The monomer–dimer gas on the triangular lattice with two types of bond

The infinite triangular lattice has sites A and B in each cell (r₁,r₂). With a bare letter meaning cell 0, the bonds of type 1 are the translates of A–A(0,1), A–B, A–B(−1,0), A–B(0,−1) and A–B(−1,−1); those of type 2 are the translates of B–B(0,1). Dimers cover bonds, no two sharing a site, with activity 2z on type 1 and z on type 2, where z = 2. Bound the pressure p = lim (ln Z)/N per site.

Bounds are rounded outwards (lower ones down, upper ones up), and the gaps between them come from the printed numbers.

By Heilmann–Lieb the matching polynomial's roots are real, with squares x ≤ 4×10 = 40, as a path continues along bonds of total weight at most 10. So p is the mean of g(x) = ½ ln(1 + 2x), whose derivatives alternate in sign. By Godsil, ⟨xᵏ⟩ counts closed walks of length 2k on the tree of self-avoiding paths, each outward step weighted by its activity over z.

From A, the paths of 1, 2, … steps weigh 12, 104, 880, 7248, 58480, and the closed walks of 2, 4, … steps 12, 12² + 2×2×10 + 4×2×8 = 248, 12³ + 2×12×104 + 2×2×10² + 4×2×8² + 880 = 6016, then 157792 and 4334944.
From B, the paths of 1, 2, … steps weigh 10, 98, 818, 6690, 54482, and the closed walks of 2, 4, … steps 10, 10² + 4×2×10 + 2×9 = 198, 10³ + 2×10×98 + 4×2×10² + 2×9² + 818 = 4740, then 123718 and 3391628.
With four rings of 3 bonds per cell, of total weight 24, the mean first departs from that on the tree of all non-reversing paths at k = 3: 5450 − 6×24/2 = 5378.

For k = 0, 1, …, the moments mₖ = ⟨xᵏ⟩ begin 1, 11, 223, 5378, 140755, 3863286, 109383694, 3165678660. The means of (40 − x)xᵏ begin 29, 217, 3542, 74365, 1766914, 45147746.

A Gauss, Radau or Lobatto rule replaces the spectrum by a few weighted nodes with the same moments up to order K, fixing none, one or both ends of x's range as nodes. The others are the roots of a polynomial that is orthogonal under the weight which vanishes at those ends. The rule integrates a Hermite interpolant of g, whose remainder has one sign, so rules with a node at 0 give lower bounds and the others upper bounds.
K = 1: Lobatto gives (29/40) g(0) + (11/40) g(40), so p ≥ 0.604.
   Gauss gives g(11), so p ≤ 1.568.
K = 2: Radau gives (102/223) g(0) + (121/223) g(223/11), so p ≥ 1.011.
   Radau gives (841/943) g(217/29) + (102/943) g(40) ≈ 1.2354 + 0.2377, so p ≤ 1.474.
K = 3: Lobatto gives 0.3926 g(0) + 0.5615 g(506/31) + 0.04588 g(40) ≈ 0 + 0.9871 + 0.1008, so p ≥ 1.087.
   Gauss, from the roots of 34x² − 975x + 3143, gives 0.6569 g(3.701) + 0.34308 g(24.975) ≈ 0.6991 + 0.6743, so p ≤ 1.374.
K = 4: Radau, from the roots of 3143x² − 116337x + 821827, gives 0.2957 g(0) + 0.4652 g(9.505) + 0.2391 g(27.51) ≈ 0 + 0.697 + 0.481, so p ≥ 1.178.
   Radau, from the roots of 6181x² − 154219x + 399049, gives 0.59582 g(2.9321) + 0.3845 g(22.02) + 0.01966 g(40) ≈ 0.5739 + 0.7320 + 0.0432, so p ≤ 1.350.
K = 5: Lobatto, from the roots of x² − 33.4182x + 202.775, gives 0.2676 g(0) + 0.4439 g(7.967) + 0.2801 g(25.45) + 0.008383 g(40) ≈ 0 + 0.628 + 0.553 + 0.018, so p ≥ 1.199.
   Gauss, from the roots of 243009x³ − 11018653x² + 121576026x − 187079069, gives 0.47919 g(1.8301) + 0.3436 g(14.50) + 0.1772 g(29.01) ≈ 0.3688 + 0.5843 + 0.3613, so p ≤ 1.315.

Gaps are relative to the last row's midpoint, p ≈ 1.27, and K = 9 is skipped.
K | p ≥ | p ≤ | gap/p
6 | 1.229 | 1.306 | 6.1%
7 | 1.237 | 1.291 | 4.3%
8 | 1.249 | 1.286 | 2.9%
10 | 1.258 | 1.277 | 1.5%
11 | 1.260 | 1.274 | 1.1%
These rules and 11 exact moments took 2 s. The Mayer series begins 11 − 223 + 21512/3 − 281510 ≈ −274551, with growing terms. Over a range of z, K = 8 gives:
z | p ≥ | p ≤
1/2 | 0.7487 | 0.7527
1 | 0.989 | 1.004
2 | 1.249 | 1.286
4 | 1.522 | 1.593
8 | 1.801 | 1.918
20 | 2.176 | 2.361

The covered share of the sites is ρ = ⟨zx/(1 + zx)⟩. Its derivatives in x alternate too, and the rules without the top node are Padé approximants. These are the first few.
ρ ≤ 11z/(1 + 11z) ≤ 0.9566
ρ ≥ 121z/(11 + 223z) ≥ 0.5295
ρ ≤ (374z + 3143z²)/(34 + 975z + 3143z²) ≤ 0.9151
ρ ≥ (34573z + 578818z²)/(3143 + 116337z + 821827z²) ≥ 0.6767
K = 11 gives 0.793 ≤ ρ ≤ 0.833. The Bethe approximation, which ignores rings, gives p ≈ 1.2731, and that is not excluded by the bounds.